Building a superpotential for an ion with a frozen exponential core, one function at a time

In the continuum in three dimensions, H = −½∇² + V(r) in atomic units, with V(r) = −2/r − 2(1/r + 1)e^(−2r). Bound the lowest level E with ℓ = 0 and with ℓ = 1 by factorizing H. Errors are relative to the binding energy.

Bounds are rounded outwards (lower ones down, upper ones up). Errors come from the printed numbers, unless stated otherwise; those marked "under" are worst cases, rounded up.

For ℓ = 0 and any φ(r), let A = d/dr − 1/r + φ. On reduced radial functions H = ½A†A + L, where L = V + ½(φ′ + 2φ/r − φ²), so E ≥ inf L (Barta), as A†A ≥ 0. If the solution of Au = 0 has a finite norm and energy, it gives the upper bound ⟨L⟩. Maximizing inf L is a convex problem. Of 27 candidate terms, each step adds the one that does best and can be rounded and proved in interval arithmetic, with near ties going to the shorter formula. A few of the others, picked by rank, are compared with it, using unrounded and uncertified optima. The tables give each step's bounds, L at a few radii, and the time to round and prove the lower bound. Errors are measured from the middle of the node count's interval.

1. Alone, 1/(1 + r) leaves an error of 25%. Using a constant instead would make it 1.2 times as large, and using e^(−r) instead would make it 1.2 times as large. With φ = 5/(1 + r), L = −2/r + 5/(r(1 + r)) − 15/(1 + r)² − 2e^(−2r)/r − 2e^(−2r) ≥ −7.69, tightest at r ≈ 0.23. Here u = r (1 + r)⁻⁵.
2. Adding r/(1 + r²) removes 94% of the error. That gain would be 99.7% as large with r e^(−r), 97% with r e^(−r²) and under 1% with 1/r. With φ = 4.1/(1 + r) + 2.92r/(1 + r²), L = −2/r + 4.1/(r(1 + r)) + 4.38/(1 + r²) − 10.455/(1 + r)² − 11.972r/((1 + r)(1 + r²)) − 7.1832r²/(1 + r²)² − 2e^(−2r)/r − 2e^(−2r) ≥ −6.235, tightest at r ≈ 0.13 and 0.56. Here u = r (1 + r)^(−4.1) (1 + r²)^(−1.46).
3. Adding a constant removes 73% of the error. That gain would be 58% as large with r e^(−r²), 43% with r/√(0.01 + r²) and under 1% with 1/r. With φ = 0.8/(1 + r) + 0.4r/(1 + r²) + 3.2354, L = 1.2354/r − 5.23390658 + 0.8/(r(1 + r)) − 2.58832/(1 + r) + 0.6/(1 + r²) − 1.29416r/(1 + r²) − 0.72/(1 + r)² − 0.32r/((1 + r)(1 + r²)) − 0.48r²/(1 + r²)² − 2e^(−2r)/r − 2e^(−2r) ≥ −6.17, tightest at r ≈ 0.16 and 0.81.
4. Adding e^(−2r) removes 98% of the error. That gain would be 99% as large with r e^(−r). With φ = 1.52/(1 + r) − 0.18r/(1 + r²) + 3.27347 − 0.79239e^(−2r), φ′ = −1.52/(1 + r)² + 0.18(1 + r)(r − 1)/(1 + r²)² + 1.58478e^(−2r) and L ≥ −6.14659, tightest at r ≈ 0.11, 0.35 and 0.89.
5. Adding e^(−r) removes 61% of the error. That gain would be 86% as large with 1/(0.5 + r). With φ = 0.58/(1 + r) − 0.06r/(1 + r²) + 3.502 − 0.4532e^(−2r) + 0.37171e^(−r), φ′ = −0.58/(1 + r)² + 0.06(1 + r)(r − 1)/(1 + r²)² + 0.9064e^(−2r) − 0.37171e^(−r) and L ≥ −6.14636, tightest at r ≈ 0.12 and 0.39.

A validated node count gives −6.14621519 < E < −6.14621517.
step | lower | error | upper | error | L(0.04) | L(0.17) | L(0.34) | L(0.6) | L(1) | time
1 | −7.69 | 25% | −5.85 | 4.8% | 8.32 | −7.38 | −7.25 | −5.59 | −3.79 | 9 ms
2 | −6.235 | 1.4% | −6.1409 | 0.086% | −5.209 | −6.216 | −6.163 | −6.231 | −5.704 | 30 ms
3 | −6.17 | 0.39% | −6.146192 | 0.00038% | −5.740 | −6.169 | −6.144 | −6.158 | −6.161 | 40 ms
4 | −6.14659 | 0.0061% | −6.14621499 | 3.1×10⁻⁶% | −6.13943 | −6.14634 | −6.14658 | −6.14612 | −6.14621 | 0.1 s
5 | −6.14636 | 0.0024% | −6.146215176 | under 3×10⁻⁷% | −6.14267 | −6.14626 | −6.14634 | −6.14622 | −6.14633 | 0.1 s

Refitting without one term multiplies the final unrounded error by 29 (1/(1 + r)), 7.8 (r/(1 + r²)), 27 (a constant), 49 (e^(−2r)) and 2.6 (e^(−r)). At step 5 the dual optimum (uncertified), the lowest-energy distribution that these terms can't rule out, puts probabilities 0.2421, 0.6644, 0.0932 and 0.0003 at r ≈ 0.111, 0.399, 0.966 and 12.9. Its ⟨r⟩ ≈ 0.386 and ⟨V⟩ ≈ −13.9 compare with the true 0.383 and −13.9.

For ℓ = 1, L = V + ½(φ′ + 4φ/r − φ²).

1. Alone, 1/(5 + r) leaves an error of 3.0%. Using e^(−0.2r) instead would make it 1.8 times as large, and using 1/√r instead would make it 14 times as large. With φ = 10.06/(5 + r), L = −2/r + 20.12/(r(5 + r)) − 55.6318/(5 + r)² − 2e^(−2r)/r − 2e^(−2r) ≥ −0.756, tightest at r ≈ 0.22 and 1.8. Here u = r² (5 + r)^(−10.06).
2. Adding r e^(−r) removes 46% of the error. That gain would be 68% as large with r e^(−0.25r²). With φ = 10.7/(5 + r) − 0.294r e^(−r), L = −2/r + 21.4/(r(5 + r)) − 62.595/(5 + r)² − 0.735e^(−r) + 0.147r e^(−r) + 3.1458r e^(−r)/(5 + r) − 2e^(−2r)/r − 2e^(−2r) − 0.043218r²e^(−2r) ≥ −0.746, tightest at r ≈ 0.74 and 1.9. Here u = r² (5 + r)^(−10.7) exp(−0.294e^(−r) − 0.294r e^(−r)).
3. Adding r/(1 + r²) removes 56% of the error. That gain would be 44% as large with r e^(−4r²). With φ = 10.36/(5 + r) − 1.1r e^(−r) + 0.71r/(1 + r²), L = −2/r + 20.72/(r(5 + r)) + 1.775/(1 + r²) − 58.8448/(5 + r)² − 7.3556r/((5 + r)(1 + r²)) − 2.75e^(−r) + 0.55r e^(−r) − 0.96205r²/(1 + r²)² + 11.396r e^(−r)/(5 + r) + 0.781r²e^(−r)/(1 + r²) − 2e^(−2r)/r − 2e^(−2r) − 0.605r²e^(−2r) ≥ −0.7393, tightest at r ≈ 1.2 and 2.5.

A validated node count gives −0.734111 < E < −0.734110.
step | lower | error | upper | error | L(0.3) | L(0.87) | L(1.5) | L(2.5) | L(5) | time
1 | −0.756 | 3.0% | −0.7314 | 0.37% | −0.749 | −0.728 | −0.752 | −0.735 | −0.554 | 10 ms
2 | −0.746 | 1.6% | −0.7327 | 0.19% | −0.574 | −0.744 | −0.744 | −0.736 | −0.588 | 30 ms
3 | −0.7393 | 0.71% | −0.73379 | 0.044% | −0.7321 | −0.7335 | −0.7379 | −0.7389 | −0.6402 | 90 ms

At step 3 the dual optimum (uncertified), the lowest-energy distribution that these terms can't rule out, puts probabilities 0.009, 0.886 and 0.105 at r ≈ 0.291, 1.16 and 2.63. Its ⟨r⟩ ≈ 1.31 and ⟨V⟩ ≈ −2.04 compare with the true 1.67 and −1.96.

These factorizations alone put the excitation energy between 5.4069 and 5.4126.